# A lower bound that keeps the on-site repulsion, by freezing one spin at a time: H₈⁻ on a square lattice with spacing 0.85 Å

H₈⁻, on the sites (0,0), (0,1), (1,1), (1,2), (1,3), (2,1), (2,2), (3,2) of a square lattice with spacing 0.85 Å. We keep all 9 electrons, in 8 atom-centred combinations of ROHF/STO-6G orbitals of the doublet. They are 1 = s(H1), 2 = s(H2), 3 = s(H3), 4 = s(H4), 5 = s(H5), 6 = s(H6), 7 = s(H7), 8 = s(H8). Only the Coulomb integrals (pp|qq) are kept, and the mean field of the others is included in h.

H = Σ h_pq E_pq + ½ Σ (pq|rs) (E_pq E_rs − δ_qr E_ps), where E_pq = a†_p↑ a_q↑ + a†_p↓ a_q↓. It is defined by these rounded integrals, in units of 10 millihartree, with h_pq = h_qp and (pq|rs) = (qp|rs) = (rs|pq). Any others are zero.
h11 = −238, h22 = −278, h33 = −324, h44 = −324, h55 = −254, h66 = −294, h77 = −316, h88 = −243, h12 = −31, h13 = −13, h14 = 10, h15 = −2, h17 = −1, h18 = 1, h23 = −31, h24 = −16, h25 = 1, h26 = 9, h27 = 6, h28 = −3, h34 = −37, h35 = 9, h36 = −39, h37 = −2, h38 = 6, h45 = −35, h46 = 1, h47 = −37, h48 = 8, h56 = 5, h57 = −10, h58 = −1, h67 = −31, h68 = −12, h78 = −34
(11|11) = 86, (11|22) = 48, (11|33) = 41, (11|44) = 27, (11|55) = 18, (11|66) = 26, (11|77) = 21, (11|88) = 16, (22|22) = 93, (22|33) = 52, (22|44) = 43, (22|55) = 27, (22|66) = 28, (22|77) = 26, (22|88) = 18, (33|33) = 103, (33|44) = 54, (33|55) = 28, (33|66) = 53, (33|77) = 40, (33|88) = 26, (44|44) = 103, (44|55) = 51, (44|66) = 38, (44|77) = 54, (44|88) = 28, (55|55) = 86, (55|66) = 25, (55|77) = 41, (55|88) = 26, (66|66) = 93, (66|77) = 50, (66|88) = 39, (77|77) = 102, (77|88) = 51, (88|88) = 86

Proved bounds are rounded outwards, gaps and percentages come from the printed bounds, and a number after “at most” is rounded up. Means, estimates and other approximate numbers below are rounded one at a time, so a list of them can miss its exact total in the last digit, and one that shows as zero may just be small.

The aim is to bound the lowest energy E of 9 electrons from below, by an argument whose matrices have only one row for each orbital. Write n1 = E_11, T12 = E_12 + E_21 and so on, and |A|² = A†A.

## A trial state

For an upper bound use a Gutzwiller state ψ. Start from the determinant with these molecular orbitals, given as unnormalized combinations of orbitals 1 to 8:
two electrons in each of (−5, 4, 1, 34, 50, −10, 15, −1), (50, 42, 15, 3, −1, −9, −6, 1), (−6, 5, 42, 21, −11, 50, 19, −1) and (8, −2, −12, −6, 0, 5, 25, 50)
one up electron in (50, −42, −15, −24, 32, 39, 3, −22)
Expand it in occupations of the original orbitals, and multiply each term by g_p for every doubly occupied p, with g = (0.65, 0.8, 0.85, 0.9, 0.65, 0.75, 0.9, 0.65).
Summing exactly over its 3920 determinants gives, for the occupations and the main hops,
⟨n1⟩ ≈ 1.33, ⟨n2⟩ ≈ 1.10, ⟨n3⟩ ≈ 0.96, ⟨n4⟩ ≈ 0.99, ⟨n5⟩ ≈ 1.25, ⟨n6⟩ ≈ 1.20, ⟨n7⟩ ≈ 0.82, ⟨n8⟩ ≈ 1.34, ⟨T12⟩ ≈ 1.24, ⟨T13⟩ ≈ 0.11, ⟨T14⟩ ≈ −0.53, ⟨T23⟩ ≈ 0.86, ⟨T24⟩ ≈ 0.51, ⟨T26⟩ ≈ −0.67, ⟨T27⟩ ≈ −0.20, ⟨T34⟩ ≈ 0.88, ⟨T35⟩ ≈ −0.52, ⟨T36⟩ ≈ 1.25, ⟨T38⟩ ≈ −0.64, ⟨T45⟩ ≈ 1.34, ⟨T47⟩ ≈ 0.63, ⟨T48⟩ ≈ −0.34, ⟨T56⟩ ≈ −0.63, ⟨T57⟩ ≈ 0.55, ⟨T67⟩ ≈ 0.78, ⟨T68⟩ ≈ 0.02, ⟨T78⟩ ≈ 1.53
The one-electron part of H has the mean −2848.739 and the repulsion 1338.923, both rounded up, so E ≤ −1509.81.

## Dropping the fluctuations

Measure the charges from round values near their means, δn = n − (1.3, 1.1, 1, 1, 1.3, 1.2, 0.8, 1.3), and let W = ½ Σ (pp|qq) δn_p δn_q, summed over all p and q. Then
H − W = −1681.225 + 43.8 n1 + 48.1 n2 + 57.8 n3 + 55.4 n4 + 43.5 n5 + 49.9 n6 + 44.1 n7 + 41.8 n8 − 31 T12 − 13 T13 + 10 T14 − 2 T15 − T17 + T18 − 31 T23 − 16 T24 + T25 + 9 T26 + 6 T27 − 3 T28 − 37 T34 + 9 T35 − 39 T36 − 2 T37 + 6 T38 − 35 T45 + T46 − 37 T47 + 8 T48 + 5 T56 − 10 T57 − T58 − 31 T67 − 12 T68 − 34 T78
Call the matrix of this one-electron operator F. Its eigenvalues, rounded down and checked exactly, are −32.74, −2.92, 14.37, 31.97, 62.28, 77.55, 102.07 and 131.78. The Coulomb matrix (pp|qq) is positive definite, so dropping W and filling the lowest levels gives Onsager's bound, E ≥ −1681.225 − 2·32.74 − 2·2.92 + 2·14.37 + 2·31.97 + 62.28 = −1597.585.

That is about 87.78 below the upper bound, and ⟨W⟩ in ψ accounts for 79.84 of it, because hopping keeps the charges fluctuating:
⟨δn1²⟩ ≈ 0.31, ⟨δn2²⟩ ≈ 0.42, ⟨δn3²⟩ ≈ 0.44, ⟨δn4²⟩ ≈ 0.45, ⟨δn5²⟩ ≈ 0.37, ⟨δn6²⟩ ≈ 0.39, ⟨δn7²⟩ ≈ 0.42, ⟨δn8²⟩ ≈ 0.35

## How much on-site repulsion can be kept

The next argument can handle on-site terms ½ u_p δn_p², so take as much of them out of W as leaves the rest a sum of squares. Then Σ u_p c_p² can't exceed Σ (pp|qq) c_p c_q for any charges c that add up to zero. The tightest limits from moving one charge between two orbitals, along with the tightest for each orbital, are
u1 + u2 ≤ 83, u2 + u3 ≤ 92, u3 + u6 ≤ 90, u4 + u5 ≤ 87, u4 + u7 ≤ 97, u6 + u7 ≤ 95, u7 + u8 ≤ 86
W is smallest on a pattern of charges near c = (1, 0, −4, 4, −2, 3, −3, 1), which gives the limit u1 + 16 u3 + 16 u4 + 4 u5 + 9 u6 + 9 u7 + u8 ≤ 1785.
Each unit of u_p gains about ½ ⟨δn_p²⟩, and the estimates here use unrounded values. Equal values can go up to about 31.7, for an estimated gain of 50.1. By this estimate, it is better to spend where the fluctuation is largest for its coefficient in these limits. Within the limits from every possible c, we maximize a weighted sum of the √(u_p + ū), where ū is the limit for equal values. We try weighting by the fluctuations, and then by how fast each u_p raises the next argument's bound, and keep the u with the higher bound. Tuning numerically gives
u = (42, 34, 30, 24, 43, 34, 33, 41), with an estimated gain of 54.5.
With these values, the rest of W is smallest on a pattern of charges near c = (−3, 3, 0, −3, 2, 1, 3, −3), which gives the limit 9 u1 + 9 u2 + 9 u4 + 4 u5 + u6 + 9 u7 + 9 u8 ≤ 1809.
The δn add up to zero, so eliminate δn8 from W′ = W − ½ Σ u_p δn_p² and complete the square in each of the others in turn. The weights are about 29, 3.5, 12, 13, 3.0, 1.3 and 0.88, all positive, so W′ ≥ 0, and dropping it leaves a Hubbard model.

## Freezing one spin at a time

Let z_p = n_p − 1 and s_pσ = 2 a†_pσ a_pσ − 1, which is ±1. Then ½ u_p z_p² = Δ_p (1 + s_p↑ s_p↓), with Δ = u/4. Following Langer and Mattis, give half of this interaction to each spin. The up electrons then move in a potential ±Δ_p that the down electrons set:
K↑ = Σ M_pq (a†_p↑ a_q↑ − ½ δ_pq), with M_pq = f_pq + δ_pq Δ_p s_p↓,
and likewise for K↓. Off the diagonal, f = F. On it, f_pp = F_pp − u_p z̄_p − μ − v_p, where z̄ = z − δn is roughly the mean of z, and μ is a chemical potential, which is tuned, and usually puts zero between the filled and empty eigenvalues of f, or near a half-filled one. The terms v_p z_p are held back to cancel ones that the squares will produce, so v is adjusted to match those, both before and after the squares are rounded. Take
Δ = (10.5, 8.5, 7.5, 6, 10.75, 8.5, 8.25, 10.25)
z̄ = (0.3, 0.1, 0, 0, 0.3, 0.2, −0.2, 0.3)
μ = 58
v = (−4.2, −1, 0.8, 0.2, −3.8, −1.4, 1.4, −4.8)
Then f has the diagonal (−22.6, −12.3, −1, −2.8, −23.6, −13.5, −8.7, −23.7). The constant gains tr F + Σ Δ + ½ Σ u z̄² + μ Σ z, and becomes −1681.225 + 384.4 + 70.25 + 7.18 + 58 = −1161.395. So
H ≥ K↑ + K↓ − 1161.395 − 4.2 z1 − z2 + 0.8 z3 + 0.2 z4 − 3.8 z5 − 1.4 z6 + 1.4 z7 − 4.8 z8

For two vectors χ and φ, let C = Σ χ_p a_p↑ and B = Σ (Mφ)_p a_p↑. The s_p↓ commute with every a_q↑, so B†B + BB† is just |Mφ|², and the terms with six fermion operators cancel between these two squares:
|wC + B|² + |wC† − B†|² = w² |χ|² + |Mφ|² + w ([C†, B] + [B†, C])
If the χ and φ run over dual bases, the commutators add up to 4K↑. Since s² = 1, |Mφ|² = φ·Qφ + 2 Σ Δ_p φ_p (fφ)_p s_p↓, where Q = f² + Δ². So, dividing by 4w and adding the two spins,
K↑ + K↓ ≥ −Σ (w |χ|² + φ·Qφ/w)/2 − Σ r_p z_p, with r_p = Δ_p Σ φ_p (fφ)_p/w,
where the unlabelled sums run over the basis, and each member has its own w > 0. Call the first sum the cost. The lower triangle of Q, rounded, is
1: 1857
2: 1314, 2529
3: 888, 1035, 4198
4: 838, 807, 275, 4428
5: −397, 295, 888, 922, 2110
6: 247, 816, 285, 2159, −241, 2988
7: −513, 372, 2130, 441, 1487, 1141, 3771
8: 85, −550, 163, 905, 96, 1242, 1157, 2078

## Choosing the basis

The simplest choice makes χ = φ each orbital in turn, with w = √Q_pp. The cost is then about 43.1 + 50.3 + 64.8 + 66.5 + 45.9 + 54.7 + 61.4 + 45.6 = 432.3, which would give about −1593.7 if the terms in z still cancelled. That wastes the off-diagonal part of Q. Replacing the basis vector φ⁽ᵏ⁾ by φ⁽ᵏ⁾ − x φ⁽ʲ⁾, and χ⁽ʲ⁾ by χ⁽ʲ⁾ + x χ⁽ᵏ⁾, keeps the bases dual. To second order it is best at x = Q_jk/(w_j (w_j + w_k)), where it gains Q_jk²/(2 w_j w_k (w_j + w_k)). These are the pairs with a Q_jk that is not rounded to zero, or the twelve largest if there are more, worked out from the unrounded Q.

| j, k | x | estimated gain |
| --- | --- | --- |
| 1, 2 | 0.33 | 4.27 |
| 1, 3 | 0.19 | 1.31 |
| 2, 3 | 0.18 | 1.43 |
| 3, 5 | 0.12 | 1.20 |
| 3, 7 | 0.26 | 4.52 |
| 4, 5 | 0.12 | 1.24 |
| 4, 6 | 0.27 | 5.29 |
| 4, 8 | 0.12 | 1.20 |
| 5, 7 | 0.30 | 3.65 |
| 6, 7 | 0.18 | 1.67 |
| 6, 8 | 0.23 | 3.09 |
| 7, 8 | 0.18 | 2.23 |

No basis can bring the cost below the trace of √Q, which is about 385.2. That is reached when Σ w χχᵀ = √Q, so take the χ from completing squares in √Q, which to first order gives the x above. We choose the basis before the last adjustment of v, and so with a Q slightly different from the one shown. The dual vectors φ form a triangular matrix. Round it to one decimal, move entries below its diagonal by 0.1 where that lowers the cost, and drop those that gain almost nothing. The χ are then the exact duals of the φ, and are shown rounded. Each w is near √(φ·Qφ/|χ|²), and each cost (w |χ|² + φ·Qφ/w)/2 is rounded up.

| φ | χ | φ·Qφ | w | cost |
| --- | --- | --- | --- | --- |
| (1, 0, 0, 0, 0, 0, 0, 0) | (1, 0.4, 0.24, 0.2, −0.156, −0.0136, −0.2145, 0.1534) | 1857 | 37 | 50.11 |
| (−0.4, 1, 0, 0, 0, 0, 0, 0) | (0, 1, 0.1, 0, 0.21, 0.226, 0.1818, −0.2848) | 1774.5 | 38 | 46.52 |
| (−0.2, −0.1, 1, 0, 0, 0, 0, 0) | (0, 0, 1, 0, 0.1, 0.06, 0.358, 0) | 3788 | 58 | 65.77 |
| (−0.2, 0, 0, 1, 0, 0, 0, 0) | (0, 0, 0, 1, 0.2, 0.32, 0.076, 0.131) | 4167 | 60 | 69.69 |
| (0.3, −0.2, −0.1, −0.2, 1, 0, 0, 0) | (0, 0, 0, 0, 1, −0.4, 0.28, 0.04) | 1500 | 35 | 43.13 |
| (0.3, −0.3, −0.1, −0.4, 0.4, 1, 0, 0) | (0, 0, 0, 0, 0, 1, 0.3, 0.36) | 1407 | 34 | 41.43 |
| (0.2, 0, −0.3, 0.1, −0.4, −0.3, 1, 0) | (0, 0, 0, 0, 0, 0, 1, 0.2) | 1552 | 39 | 40.18 |
| (−0.4, 0.4, 0.1, 0, −0.1, −0.3, −0.2, 1) | (0, 0, 0, 0, 0, 0, 0, 1) | 879.6 | 30 | 29.66 |

They give r ≈ (−4.2197, −0.9482, 0.7797, 0.2270, −3.8264, −1.3369, 1.3398, −4.8517). Since |z_p| ≤ 1, what is left of Σ (v_p − r_p) z_p is at least −0.33. Hence
E ≥ −1161.395 − 50.11 − 46.52 − 65.77 − 69.69 − 43.13 − 41.43 − 40.18 − 29.66 − 0.33 = −1548.215
which closes 56% of the gap between Onsager's bound and the upper bound.

## Where the slack is

The lower bound is at most 38.41 below the upper bound. Evaluating each nonnegative part in ψ shows where that slack lies.

| part | slack |
| --- | --- |
| W′, the repulsion that was dropped | 25.33 |
| the squares of the first row | 1.77 |
| the squares of the second row | 1.09 |
| the squares of the third row | 1.04 |
| the squares of the fourth row | 1.22 |
| the squares of the fifth row | 1.65 |
| the squares of the sixth row | 2.76 |
| the squares of the seventh row | 1.02 |
| the squares of the eighth row | 2.16 |
| rounding, and the leftover terms in z | 0.37 |

## Result

So, rounding outwards, −1548.22 ≤ E ≤ −1509.81 is proved for this Hamiltonian. The window is 38.41 wide (about 384 millihartree). Diagonalizing in floating point gives E ≈ −1511.59, which isn't part of the proof.

# The same method for H₈⁻ on a square lattice with spacing 1.05 Å

H₈⁻, on the sites (0,0), (0,1), (1,1), (1,2), (1,3), (2,1), (2,2), (3,2) of a square lattice with spacing 1.05 Å. We keep all 9 electrons, in 8 atom-centred combinations of ROHF/STO-6G orbitals of the doublet. They are 1 = s(H1), 2 = s(H2), 3 = s(H3), 4 = s(H4), 5 = s(H5), 6 = s(H6), 7 = s(H7), 8 = s(H8). Only the Coulomb integrals (pp|qq) are kept, and the mean field of the others is included in h.

H = Σ h_pq E_pq + ½ Σ (pq|rs) (E_pq E_rs − δ_qr E_ps), where E_pq = a†_p↑ a_q↑ + a†_p↓ a_q↓. It is defined by these rounded integrals, in units of 10 millihartree, with h_pq = h_qp and (pq|rs) = (qp|rs) = (rs|pq). Any others are zero.
h11 = −211, h22 = −248, h33 = −288, h44 = −288, h55 = −225, h66 = −263, h77 = −280, h88 = −217, h12 = −23, h13 = −8, h14 = 5, h15 = −1, h17 = −1, h23 = −23, h24 = −9, h26 = 6, h27 = 3, h28 = −1, h34 = −25, h35 = 6, h36 = −27, h37 = −1, h38 = 3, h45 = −25, h47 = −26, h48 = 5, h56 = 3, h57 = −7, h67 = −23, h68 = −7, h78 = −25
(11|11) = 83, (11|22) = 43, (11|33) = 34, (11|44) = 22, (11|55) = 15, (11|66) = 22, (11|77) = 17, (11|88) = 14, (22|22) = 88, (22|33) = 45, (22|44) = 35, (22|55) = 22, (22|66) = 24, (22|77) = 22, (22|88) = 15, (33|33) = 94, (33|44) = 46, (33|55) = 24, (33|66) = 45, (33|77) = 33, (33|88) = 22, (44|44) = 94, (44|55) = 45, (44|66) = 32, (44|77) = 46, (44|88) = 24, (55|55) = 83, (55|66) = 21, (55|77) = 34, (55|88) = 22, (66|66) = 88, (66|77) = 44, (66|88) = 34, (77|77) = 94, (77|88) = 45, (88|88) = 83

The aim is to bound the lowest energy E of 9 electrons from below, by an argument whose matrices have only one row for each orbital.

## A trial state

For an upper bound use a Gutzwiller state ψ. Start from the determinant with these molecular orbitals, given as unnormalized combinations of orbitals 1 to 8:
two electrons in each of (−4, 2, 1, 32, 50, −8, 13, −2), (50, 42, 17, 4, −1, −8, −4, 0), (−9, 4, 40, 19, −10, 50, 17, −1) and (8, −2, −11, −4, −1, 4, 26, 50)
one up electron in (50, −40, −22, −24, 28, 43, 3, −21)
Expand it in occupations of the original orbitals, and multiply each term by g_p for every doubly occupied p, with g = (0.55, 0.75, 0.8, 0.85, 0.55, 0.65, 0.85, 0.55).
Summing exactly over its 3920 determinants gives, for the occupations and the main hops,
⟨n1⟩ ≈ 1.28, ⟨n2⟩ ≈ 1.11, ⟨n3⟩ ≈ 1.02, ⟨n4⟩ ≈ 0.98, ⟨n5⟩ ≈ 1.23, ⟨n6⟩ ≈ 1.22, ⟨n7⟩ ≈ 0.88, ⟨n8⟩ ≈ 1.27, ⟨T12⟩ ≈ 1.25, ⟨T13⟩ ≈ 0.00, ⟨T14⟩ ≈ −0.47, ⟨T23⟩ ≈ 0.94, ⟨T24⟩ ≈ 0.41, ⟨T26⟩ ≈ −0.67, ⟨T34⟩ ≈ 0.84, ⟨T35⟩ ≈ −0.53, ⟨T36⟩ ≈ 1.20, ⟨T45⟩ ≈ 1.41, ⟨T47⟩ ≈ 0.60, ⟨T48⟩ ≈ −0.28, ⟨T57⟩ ≈ 0.45, ⟨T67⟩ ≈ 0.72, ⟨T68⟩ ≈ −0.07, ⟨T78⟩ ≈ 1.58
The one-electron part of H has the mean −2475.514 and the repulsion 1161.723, both rounded up, so E ≤ −1313.79.

## Dropping the fluctuations

Measure the charges from round values near their means, δn = n − (1.3, 1.1, 1, 1, 1.2, 1.2, 0.9, 1.3), and let W = ½ Σ (pp|qq) δn_p δn_q, summed over all p and q. Then
H − W = −1482.8 + 36.6 n1 + 35.2 n2 + 39.8 n3 + 37.1 n4 + 30.2 n5 + 39.6 n6 + 35 n7 + 37.8 n8 − 23 T12 − 8 T13 + 5 T14 − T15 − T17 − 23 T23 − 9 T24 + 6 T26 + 3 T27 − T28 − 25 T34 + 6 T35 − 27 T36 − T37 + 3 T38 − 25 T45 − 26 T47 + 5 T48 + 3 T56 − 7 T57 − 23 T67 − 7 T68 − 25 T78
Its eigenvalues, rounded down and checked exactly, are −22.29, 0.98, 12.07, 26.87, 49.01, 58.6, 72.64 and 93.37. The Coulomb matrix (pp|qq) is positive definite, so dropping W and filling the lowest levels gives Onsager's bound, E ≥ −1482.8 − 2·22.29 + 2·0.98 + 2·12.07 + 2·26.87 + 49.01 = −1398.53.

That is about 84.74 below the upper bound, and ⟨W⟩ in ψ accounts for 73.51 of it, because hopping keeps the charges fluctuating:
⟨δn1²⟩ ≈ 0.29, ⟨δn2²⟩ ≈ 0.40, ⟨δn3²⟩ ≈ 0.42, ⟨δn4²⟩ ≈ 0.42, ⟨δn5²⟩ ≈ 0.33, ⟨δn6²⟩ ≈ 0.35, ⟨δn7²⟩ ≈ 0.39, ⟨δn8²⟩ ≈ 0.33

## How much on-site repulsion can be kept

The next argument can handle on-site terms ½ u_p δn_p², so take as much of them out of W as leaves the rest a sum of squares. Then Σ u_p c_p² can't exceed Σ (pp|qq) c_p c_q for any charges c that add up to zero. The tightest limits from moving one charge between two orbitals, along with the tightest for each orbital, are
u1 + u2 ≤ 85, u2 + u3 ≤ 92, u3 + u4 ≤ 96, u3 + u6 ≤ 92, u4 + u5 ≤ 87, u6 + u7 ≤ 94, u7 + u8 ≤ 87
W is smallest on a pattern of charges near c = (0, 1, −4, 4, −2, 3, −3, 1), which gives the limit u2 + 16 u3 + 16 u4 + 4 u5 + 9 u6 + 9 u7 + u8 ≤ 1817.
Equal values can go up to about 32.4, for an estimated gain of 47.5. Tuning numerically gives
u = (45, 34, 28, 27, 44, 40, 26, 48), with an estimated gain of 52.2.
With these values, the rest of W is smallest on a pattern of charges near c = (−2, 3, −2, −1, 1, 3, 0, −2), which gives the limit 4 u1 + 9 u2 + 4 u3 + u4 + u5 + 9 u6 + 4 u8 ≤ 1235.
The δn add up to zero, so eliminate δn8 from W′ = W − ½ Σ u_p δn_p² and complete the square in each of the others in turn. The weights are about 23, 2.8, 12, 12, 2.7, 0.29 and 1.0, all positive, so W′ ≥ 0, and dropping it leaves a Hubbard model.

## Freezing one spin at a time

Take
Δ = (11.25, 8.5, 7, 6.75, 11, 10, 6.5, 12)
z̄ = (0.3, 0.1, 0, 0, 0.2, 0.2, −0.1, 0.3)
μ = 44
v = (−4.1, −0.9, 0.1, −0.3, −4.2, −2, 0.9, −4.5)
Then f has the diagonal (−16.8, −11.3, −4.3, −6.6, −18.4, −10.4, −7.3, −16.1). The constant gains tr F + Σ Δ + ½ Σ u z̄² + μ Σ z, and becomes −1482.8 + 291.3 + 73 + 6.165 + 44 = −1068.335. So
H ≥ K↑ + K↓ − 1068.335 − 4.1 z1 − 0.9 z2 + 0.1 z3 − 0.3 z4 − 4.2 z5 − 2 z6 + 0.9 z7 − 4.5 z8

The lower triangle of Q, rounded, is
1: 1029
2: 782, 1385
3: 568, 600, 2060
4: 341, 538, 331, 2146
5: −131, 107, 423, 652, 1180
6: 98, 429, 279, 1109, −87, 1560
7: −160, 111, 1105, 404, 756, 606, 1986
8: 49, −204, 51, 471, 47, 674, 610, 1112

## Choosing the basis

The simplest choice makes χ = φ each orbital in turn, with w = √Q_pp. The cost is then about 32.1 + 37.2 + 45.4 + 46.3 + 34.3 + 39.5 + 44.6 + 33.3 = 312.7, which would give about −1381.0 if the terms in z still cancelled. That wastes the off-diagonal part of Q. These are the pairs with a Q_jk that is not rounded to zero, or the twelve largest if there are more, worked out from the unrounded Q.

| j, k | x | estimated gain |
| --- | --- | --- |
| 1, 2 | 0.35 | 3.70 |
| 1, 3 | 0.23 | 1.43 |
| 2, 3 | 0.20 | 1.29 |
| 2, 4 | 0.17 | 1.01 |
| 3, 7 | 0.27 | 3.35 |
| 4, 5 | 0.17 | 1.66 |
| 4, 6 | 0.28 | 3.92 |
| 4, 8 | 0.13 | 0.90 |
| 5, 7 | 0.28 | 2.37 |
| 6, 7 | 0.18 | 1.24 |
| 6, 8 | 0.23 | 2.36 |
| 7, 8 | 0.18 | 1.61 |

No basis can bring the cost below the trace of √Q, which is about 280.0. That is reached when Σ w χχᵀ = √Q, so take the χ from completing squares in √Q, which to first order gives the x above.

| φ | χ | φ·Qφ | w | cost |
| --- | --- | --- | --- | --- |
| (1, 0, 0, 0, 0, 0, 0, 0) | (1, 0.4, 0.24, 0.14, −0.108, −0.008, −0.127, 0.128) | 1029 | 28 | 36.32 |
| (−0.4, 1, 0, 0, 0, 0, 0, 0) | (0, 1, 0.1, 0.1, 0.13, 0.21, 0.04, −0.24) | 923.7 | 28 | 32.46 |
| (−0.2, −0.1, 1, 0, 0, 0, 0, 0) | (0, 0, 1, 0, 0.1, 0.07, 0.361, −0.007) | 1800 | 40 | 45.41 |
| (−0.1, −0.1, 0, 1, 0, 0, 0, 0) | (0, 0, 0, 1, 0.2, 0.34, 0.08, 0.12) | 2010 | 41 | 48.63 |
| (0.2, −0.1, −0.1, −0.2, 1, 0, 0, 0) | (0, 0, 0, 0, 1, −0.3, 0.31, −0.03) | 887 | 27 | 32.46 |
| (0.2, −0.2, −0.1, −0.4, 0.3, 1, 0, 0) | (0, 0, 0, 0, 0, 1, 0.3, 0.36) | 785.4 | 25 | 30.96 |
| (0.1, 0.1, −0.3, 0.1, −0.4, −0.3, 1, 0) | (0, 0, 0, 0, 0, 0, 1, 0.2) | 911 | 30 | 30.79 |
| (−0.3, 0.3, 0.1, 0, 0, −0.3, −0.2, 1) | (0, 0, 0, 0, 0, 0, 0, 1) | 561.2 | 24 | 23.7 |

They give r ≈ (−4.18, −0.95, 0.10, −0.32, −4.18, −1.94, 0.91, −4.50). Since |z_p| ≤ 1, what is left of Σ (v_p − r_p) z_p is at least −0.24. Hence
E ≥ −1068.335 − 36.32 − 32.46 − 45.41 − 48.63 − 32.46 − 30.96 − 30.79 − 23.7 − 0.24 = −1349.305
which closes 58% of the gap between Onsager's bound and the upper bound.

## Where the slack is

The lower bound is at most 35.52 below the upper bound.

| part | slack |
| --- | --- |
| W′, the repulsion that was dropped | 21.33 |
| the squares of the first row | 2.06 |
| the squares of the second row | 1.20 |
| the squares of the third row | 1.20 |
| the squares of the fourth row | 1.38 |
| the squares of the fifth row | 1.55 |
| the squares of the sixth row | 2.90 |
| the squares of the seventh row | 1.32 |
| the squares of the eighth row | 2.28 |
| rounding, and the leftover terms in z | 0.29 |
| rounding of the total and of the rows above | 0.01 |

## Result

So, rounding outwards, −1349.31 ≤ E ≤ −1313.79 is proved for this Hamiltonian. The window is 35.52 wide (about 355 millihartree). Diagonalizing in floating point gives E ≈ −1315.72, which isn't part of the proof.

# The same method for H₈⁻ on a square lattice with spacing 1.60 Å

H₈⁻, on the sites (0,0), (0,1), (1,1), (1,2), (1,3), (2,1), (2,2), (3,2) of a square lattice with spacing 1.60 Å. We keep all 9 electrons, in 8 atom-centred combinations of ROHF/STO-6G orbitals of the doublet. They are 1 = s(H1), 2 = s(H2), 3 = s(H3), 4 = s(H4), 5 = s(H5), 6 = s(H6), 7 = s(H7), 8 = s(H8). Only the Coulomb integrals (pp|qq) are kept, and the mean field of the others is included in h.

H = Σ h_pq E_pq + ½ Σ (pq|rs) (E_pq E_rs − δ_qr E_ps), where E_pq = a†_p↑ a_q↑ + a†_p↓ a_q↓. It is defined by these rounded integrals, in units of 10 millihartree, with h_pq = h_qp and (pq|rs) = (qp|rs) = (rs|pq). Any others are zero.
h11 = −162, h22 = −190, h33 = −220, h44 = −220, h55 = −173, h66 = −202, h77 = −215, h88 = −167, h12 = −11, h13 = −2, h14 = 1, h23 = −11, h24 = −2, h26 = 2, h27 = 1, h34 = −11, h35 = 2, h36 = −11, h37 = −1, h38 = 1, h45 = −11, h47 = −11, h48 = 2, h56 = 1, h57 = −2, h67 = −10, h68 = −2, h78 = −11
(11|11) = 79, (11|22) = 32, (11|33) = 23, (11|44) = 15, (11|55) = 10, (11|66) = 15, (11|77) = 12, (11|88) = 9, (22|22) = 81, (22|33) = 32, (22|44) = 23, (22|55) = 15, (22|66) = 16, (22|77) = 15, (22|88) = 10, (33|33) = 82, (33|44) = 32, (33|55) = 16, (33|66) = 32, (33|77) = 23, (33|88) = 15, (44|44) = 82, (44|55) = 32, (44|66) = 23, (44|77) = 32, (44|88) = 16, (55|55) = 79, (55|66) = 15, (55|77) = 23, (55|88) = 15, (66|66) = 81, (66|77) = 32, (66|88) = 23, (77|77) = 82, (77|88) = 32, (88|88) = 79

The aim is to bound the lowest energy E of 9 electrons from below, by an argument whose matrices have only one row for each orbital.

## A trial state

For an upper bound use a Gutzwiller state ψ. Start from the determinant with these molecular orbitals, given as unnormalized combinations of orbitals 1 to 8:
two electrons in each of (−3, 0, 5, 27, 50, −2, 9, −3), (50, 35, 28, 8, −5, 10, 1, −5), (−22, 6, 50, 21, −17, 49, 18, 3) and (7, −2, −9, −2, 0, 4, 22, 50)
one up electron in (21, −19, −24, −20, 15, 50, 3, −14)
Expand it in occupations of the original orbitals, and multiply each term by g_p for every doubly occupied p, with g = (0.25, 0.65, 0.5, 0.65, 0.3, 0.4, 0.7, 0.25).
Summing exactly over its 3920 determinants gives, for the occupations and the main hops,
⟨n1⟩ ≈ 1.13, ⟨n2⟩ ≈ 1.08, ⟨n3⟩ ≈ 1.19, ⟨n4⟩ ≈ 1.08, ⟨n5⟩ ≈ 1.24, ⟨n6⟩ ≈ 1.17, ⟨n7⟩ ≈ 0.99, ⟨n8⟩ ≈ 1.11, ⟨T12⟩ ≈ 1.26, ⟨T23⟩ ≈ 0.80, ⟨T34⟩ ≈ 0.90, ⟨T36⟩ ≈ 0.80, ⟨T45⟩ ≈ 1.23, ⟨T47⟩ ≈ 0.49, ⟨T67⟩ ≈ 0.54, ⟨T78⟩ ≈ 1.34
The one-electron part of H has the mean −1822.61 and the repulsion 837.93, both rounded up, so E ≤ −984.68.

## Dropping the fluctuations

Measure the charges from round values near their means, δn = n − (1.1, 1.1, 1.2, 1.1, 1.2, 1.2, 1, 1.1), and let W = ½ Σ (pp|qq) δn_p δn_q, summed over all p and q. Then
H − W = −1152.235 + 16.6 n1 + 20.7 n2 + 30.2 n3 + 25 n4 + 21.7 n5 + 27.8 n6 + 19.7 n7 + 14.5 n8 − 11 T12 − 2 T13 + T14 − 11 T23 − 2 T24 + 2 T26 + T27 − 11 T34 + 2 T35 − 11 T36 − T37 + T38 − 11 T45 − 11 T47 + 2 T48 + T56 − 2 T57 − 10 T67 − 2 T68 − 11 T78
Its eigenvalues, rounded down and checked exactly, are −1.98, 4.08, 11.07, 18, 26.12, 31.94, 36.64 and 50.3. The Coulomb matrix (pp|qq) is positive definite, so dropping W and filling the lowest levels gives Onsager's bound, E ≥ −1152.235 − 2·1.98 + 2·4.08 + 2·11.07 + 2·18 + 26.12 = −1063.775.

That is about 79.10 below the upper bound, and ⟨W⟩ in ψ accounts for 52.02 of it, because hopping keeps the charges fluctuating:
⟨δn1²⟩ ≈ 0.18, ⟨δn2²⟩ ≈ 0.26, ⟨δn3²⟩ ≈ 0.32, ⟨δn4²⟩ ≈ 0.32, ⟨δn5²⟩ ≈ 0.24, ⟨δn6²⟩ ≈ 0.20, ⟨δn7²⟩ ≈ 0.24, ⟨δn8²⟩ ≈ 0.18

## How much on-site repulsion can be kept

The next argument can handle on-site terms ½ u_p δn_p², so take as much of them out of W as leaves the rest a sum of squares. Then Σ u_p c_p² can't exceed Σ (pp|qq) c_p c_q for any charges c that add up to zero. The tightest limits from moving one charge between two orbitals, along with the tightest for each orbital, are
u1 + u2 ≤ 96, u2 + u3 ≤ 99, u3 + u4 ≤ 100, u3 + u6 ≤ 99, u4 + u5 ≤ 97, u6 + u7 ≤ 99, u7 + u8 ≤ 97
W is smallest on a pattern of charges near c = (0, 1, −3, 3, −1, 2, −3, 1), which gives the limit u2 + 9 u3 + 9 u4 + u5 + 4 u6 + 9 u7 + u8 ≤ 1315.
Equal values can go up to about 38.5, for an estimated gain of 37.5. Tuning numerically gives
u = (39, 46, 32, 41, 36, 45, 32, 56), with an estimated gain of 39.1.
With these values, the rest of W is smallest on a pattern of charges near c = (0, 0, −1, 2, −1, 0, −2, 2), which gives the limit u3 + 4 u4 + u5 + 4 u7 + 4 u8 ≤ 589.
The δn add up to zero, so eliminate δn8 from W′ = W − ½ Σ u_p δn_p² and complete the square in each of the others in turn. The weights are about 23, 4.6, 7.8, 8.4, 7.0, 1.0 and 0.27, all positive, so W′ ≥ 0, and dropping it leaves a Hubbard model.

## Freezing one spin at a time

Take
Δ = (9.75, 11.5, 8, 10.25, 9, 11.25, 8, 14)
z̄ = (0.1, 0.1, 0.2, 0.1, 0.2, 0.2, 0, 0.1)
μ = 24
v = (−3.4, −1.9, 0.1, −0.6, −3.1, −1.9, −0.3, −5.6)
Then f has the diagonal (−7.9, −6, −0.3, −2.5, −6.4, −3.3, −4, −9.5). The constant gains tr F + Σ Δ + ½ Σ u z̄² + μ Σ z, and becomes −1152.235 + 176.2 + 81.75 + 3.17 + 24 = −867.115. So
H ≥ K↑ + K↓ − 867.115 − 3.4 z1 − 1.9 z2 + 0.1 z3 − 0.6 z4 − 3.1 z5 − 1.9 z6 − 0.3 z7 − 5.6 z8

The lower triangle of Q, rounded, is
1: 283
2: 173, 419
3: 126, 90, 437
4: 34, 116, 42, 483
5: −15, 0, 99, 98, 252
6: 0, 92, 28, 212, −12, 367
7: −20, 3, 209, 81, 130, 106, 428
8: 0, −30, 1, 86, 0, 125, 146, 416

## Choosing the basis

The simplest choice makes χ = φ each orbital in turn, with w = √Q_pp. The cost is then about 16.8 + 20.5 + 20.9 + 22.0 + 15.9 + 19.2 + 20.7 + 20.4 = 156.4, which would give about −1023.5 if the terms in z still cancelled. That wastes the off-diagonal part of Q. These are the pairs with a Q_jk that is not rounded to zero, or the twelve largest if there are more, worked out from the unrounded Q.

| j, k | x | estimated gain |
| --- | --- | --- |
| 1, 2 | 0.28 | 1.16 |
| 1, 3 | 0.20 | 0.60 |
| 2, 4 | 0.13 | 0.35 |
| 2, 6 | 0.11 | 0.27 |
| 3, 5 | 0.13 | 0.40 |
| 3, 7 | 0.24 | 1.22 |
| 4, 5 | 0.12 | 0.36 |
| 4, 6 | 0.23 | 1.30 |
| 5, 7 | 0.22 | 0.70 |
| 6, 7 | 0.14 | 0.36 |
| 6, 8 | 0.16 | 0.50 |
| 7, 8 | 0.17 | 0.61 |

No basis can bring the cost below the trace of √Q, which is about 147.6. That is reached when Σ w χχᵀ = √Q, so take the χ from completing squares in √Q, which to first order gives the x above.

| φ | χ | φ·Qφ | w | cost |
| --- | --- | --- | --- | --- |
| (1, 0, 0, 0, 0, 0, 0, 0) | (1, 0.3, 0.2, 0.03, −0.077, −0.053, −0.061, 0.043) | 283.5 | 16 | 18.03 |
| (−0.3, 1, 0, 0, 0, 0, 0, 0) | (0, 1, 0, 0.1, 0.01, 0.129, 0.015, −0.075) | 341 | 18 | 18.77 |
| (−0.2, 0, 1, 0, 0, 0, 0, 0) | (0, 0, 1, 0, 0.1, −0.01, 0.319, −0.047) | 398 | 19 | 21.06 |
| (0, −0.1, 0, 1, 0, 0, 0, 0) | (0, 0, 0, 1, 0.1, 0.29, 0.049, 0.129) | 464 | 20 | 22.74 |
| (0.1, 0, −0.1, −0.1, 1, 0, 0, 0) | (0, 0, 0, 0, 1, −0.1, 0.19, −0.07) | 219.33 | 14 | 15.2 |
| (0.1, −0.1, 0, −0.3, 0.1, 1, 0, 0) | (0, 0, 0, 0, 0, 1, 0.1, 0.12) | 267.8 | 16 | 16.57 |
| (0.1, 0, −0.3, 0, −0.2, −0.1, 1, 0) | (0, 0, 0, 0, 0, 0, 1, 0.2) | 287 | 17 | 17.29 |
| (−0.1, 0.1, 0.1, −0.1, 0.1, −0.1, −0.2, 1) | (0, 0, 0, 0, 0, 0, 0, 1) | 338.42 | 18 | 18.41 |

They give r ≈ (−3.39, −1.85, 0.05, −0.58, −3.13, −1.93, −0.34, −5.60). Since |z_p| ≤ 1, what is left of Σ (v_p − r_p) z_p is at least −0.23. Hence
E ≥ −867.115 − 18.03 − 18.77 − 21.06 − 22.74 − 15.2 − 16.57 − 17.29 − 18.41 − 0.23 = −1015.415
which closes 61% of the gap between Onsager's bound and the upper bound.

## Where the slack is

The lower bound is at most 30.74 below the upper bound.

| part | slack |
| --- | --- |
| W′, the repulsion that was dropped | 12.87 |
| the squares of the first row | 1.41 |
| the squares of the second row | 1.78 |
| the squares of the third row | 3.23 |
| the squares of the fourth row | 2.10 |
| the squares of the fifth row | 1.68 |
| the squares of the sixth row | 3.59 |
| the squares of the seventh row | 1.78 |
| the squares of the eighth row | 1.99 |
| rounding, and the leftover terms in z | 0.29 |
| rounding of the total and of the rows above | 0.02 |

## Result

So, rounding outwards, −1015.42 ≤ E ≤ −984.68 is proved for this Hamiltonian. The window is 30.74 wide (about 307 millihartree). Diagonalizing in floating point gives E ≈ −986.46, which isn't part of the proof.